Cutting a C₂₁H₁₃ cation with one pentagon, three hexagons and one heptagon into fragments: lower bounds in the Hubbard model

The neutral parent is C₂₁H₁₃, with the SMILES [CH]1C=Cc2ccccc2-c2c1cc1cccc3c1c2C=C3. Its 21 carbons, numbered in that order, have one π orbital each, and the 25 bonds are 1–2–…–21, 1–11, 4–9, 10–19, 13–18 and 17–21. The Hamiltonian is H = −t Σ hᵢⱼ + U Σ nᵢ↑nᵢ↓, where hᵢⱼ = Σσ (c†ᵢσ cⱼσ + h.c.) hops along a bond. Here t = 1 and U = 2, so energies are in units of t.

We bound E₀, the lowest energy of this finite lattice model with 20 π electrons, using interacting pieces of at most seven atoms.

Bounds are rounded outwards (lower ones down, upper ones up, after a tiny safety margin that can shift even round values), unless marked “about”. Gaps and percentages come from the printed numbers.

From above, the best determinant found gives −19.498 and a matrix-product state of bond dimension 300 gives E₀ ≤ −20.788, with a hopping energy of −27.8. For a lower bound, put xᵢ = nᵢ − 1 and qᵢ = xᵢ²/2. Since Σxᵢ = −1, the on-site terms equal 2Σqᵢ − 1, and any multiple μ(Σxᵢ + 1) can be subtracted. If H is cut into pieces, E₀ is at least the sum of their lowest eigenvalues, each taken over all electron numbers N and spins S (Anderson's bound).

Start with the bonds. Each term is shared equally among those of the 25 pieces that contain it. Here μ = −2.4, which leaves a constant of 1.4. Like pieces share a row.

piece | how many | N, S | energy ≥
−h₁₂ + q₁ + q₂ + 1.2(x₁ + x₂) | 8 | 1, 1/2 | −1.701
−h₁,₁₁ + q₁ + (2/3)q₁₁ + 1.2x₁ + 0.8x₁₁ | 10 | 2, 0 | −1.653
−h₄₉ + (2/3)(q₄ + q₉) + 0.8(x₄ + x₉) | 7 | 2, 0 | −1.695

So E₀ ≥ 1.4 − 8×1.701 − 10×1.653 − 7×1.695 = −40.603. The pieces' ground states disagree: ⟨q₁⟩ is 0.206 in {1, 11} but 0.250 in {1, 2} (the trial state has 0.199). Moving a little of a term to the piece where it contributes the higher energy raises the sum.

The next table tunes the shares, then adds a free-electron piece that spans the whole graph (its minimum is −Σ|one-electron levels|), and then lets overlapping pieces trade terms Sᵢ·Sⱼ, xᵢxⱼ and longer hops that cancel in the sum. Each entry has its own tuned μ.

pieces | how many | atoms in each | equal | tuned | free piece | trades | gap/hopping energy | seconds
bonds | 25 | 2 | −39.70 | −39.54 | −26.83 | −26.83 | 22% | 6.7
stars (an atom and its neighbours) | 21 | 3–4 | −25.61 | −24.02 | −23.66 | −23.33 | 9.1% | 13
connected triples | 37 | 3 | −28.34 | −27.33 | −24.57 | −24.22 | 12% | 19
pentagons, hexagons and heptagons | 5 | 5–7 | −24.70 | −24.41 | −22.94 | −22.67 | 6.8% | 78
connected sets of four | 64 | 4 | −28.70 | −23.66 | −23.35 | −22.53 | 6.3% | 160
bonds with all their neighbours | 25 | 4–6 | −25.74 | −23.44 | −23.13 | −21.84 | 3.8% | 110

For the bonds with all their neighbours, the three steps remove 46%, 6% and 26% of the equal shares' gap. The connected sets of four end above the pentagons, hexagons and heptagons, although the latter have up to seven atoms. Without the free piece, the tuned bonds do worse than simply dropping U, which gives about −29.08.

Here is a whole certificate on the pentagons, hexagons and heptagons, with the shares from the column “free piece” rounded. Here μ = −0.5, which leaves a constant of −0.5. A piece's slack is its mean in the trial state less its bound.

piece | copies | N, S | energy ≥ | slack
−0.85(h₁₂ + h₂₃) − 0.55h₁,₁₁ − 0.5h₃₄ − 0.15(h₄₉ + h₉,₁₀) − 0.2h₁₀,₁₁ + 2(q₁ + q₂ + q₃) + q₄ + 0.45q₉ + 0.85q₁₀ + 1.15q₁₁ + 0.5x₁ + 0.45(x₂ + x₃) − 0.1x₉ − 0.05x₁₀ + 0.05x₁₁ | 1 | 7, 1/2 | −2.398 | 0.360
−0.55(h₄₅ + h₈₉) − 0.25h₄₉ − 0.9(h₅₆ + h₇₈) − 0.95h₆₇ + q₄ + 2(q₅ + q₆ + q₇ + q₈) + 1.55q₉ + 0.45x₄ + 0.5(x₅ + x₆ + x₈ + x₉) + 0.55x₇ | 1 | 6, 0 | −3.326 | 0.203
−0.2(h₁₀,₁₁ + h₁₀,₁₉ + h₁₃,₁₈) − 0.45h₁₁,₁₂ − 0.4h₁₂,₁₃ − 0.15h₁₈,₁₉ + 1.15q₁₀ + 0.85q₁₁ + 2q₁₂ + 0.9q₁₃ + 0.55q₁₈ + 0.5q₁₉ + 0.4x₁₀ + 0.35x₁₁ + 0.5x₁₂ + 0.2(x₁₃ + x₁₉) + 0.15x₁₈ | 1 | 6, 0 | −1.075 | 0.411
−0.55h₁₃,₁₄ − 0.15(h₁₃,₁₈ + h₁₇,₁₈) − h₁₄,₁₅ − 0.95h₁₅,₁₆ − 0.6h₁₆,₁₇ + 1.1(q₁₃ + q₁₇) + 2(q₁₄ + q₁₅ + q₁₆) + 0.45q₁₈ + 0.3x₁₃ + 0.5(x₁₄ + x₁₅) + 0.55x₁₆ + 0.25x₁₇ + 0.2x₁₈ | 1 | 5, 1/2 | −2.808 | 0.297
−0.4(h₁₇,₁₈ + h₁₈,₁₉) − 0.65(h₁₇,₂₁ + h₁₉,₂₀) − 0.9h₂₀,₂₁ + 0.9q₁₇ + q₁₈ + 1.5q₁₉ + 2(q₂₀ + q₂₁) + 0.2(x₁₇ + x₁₉) + 0.1x₁₈ + 0.4(x₂₀ + x₂₁) | 1 | 5, 1/2 | −2.172 | 0.331
−0.15(h₁₂ + h₂₃) − 0.45(h₁,₁₁ + h₄₅ + h₈₉ + h₁₃,₁₄ + h₁₇,₁₈ + h₁₈,₁₉) − 0.5h₃₄ − 0.6(h₄₉ + h₁₀,₁₁ + h₁₂,₁₃) − 0.1(h₅₆ + h₇₈ + h₂₀,₂₁) − 0.05(h₆₇ + h₁₅,₁₆) − 0.85h₉,₁₀ − 0.8h₁₀,₁₉ − 0.55h₁₁,₁₂ − 0.65h₁₃,₁₈ − 0.4h₁₆,₁₇ − 0.35(h₁₇,₂₁ + h₁₉,₂₀) + 0.05(x₂ + x₃ + x₄ + x₁₇ + x₁₈) − 0.05(x₇ + x₁₆) + 0.1(x₉ + x₁₁ + x₁₉ + x₂₀ + x₂₁) + 0.15x₁₀ | 1 | free | −10.743 | 0.632

So E₀ ≥ −0.5 − 2.398 − 3.326 − 1.075 − 2.808 − 2.172 − 10.743 = −23.022. The slacks add up to 2.234, which is this certificate's gap, and 28% of that lies in the free piece. The best entry in the table of all the cuts gives −21.84 ≤ E₀ ≤ −20.788.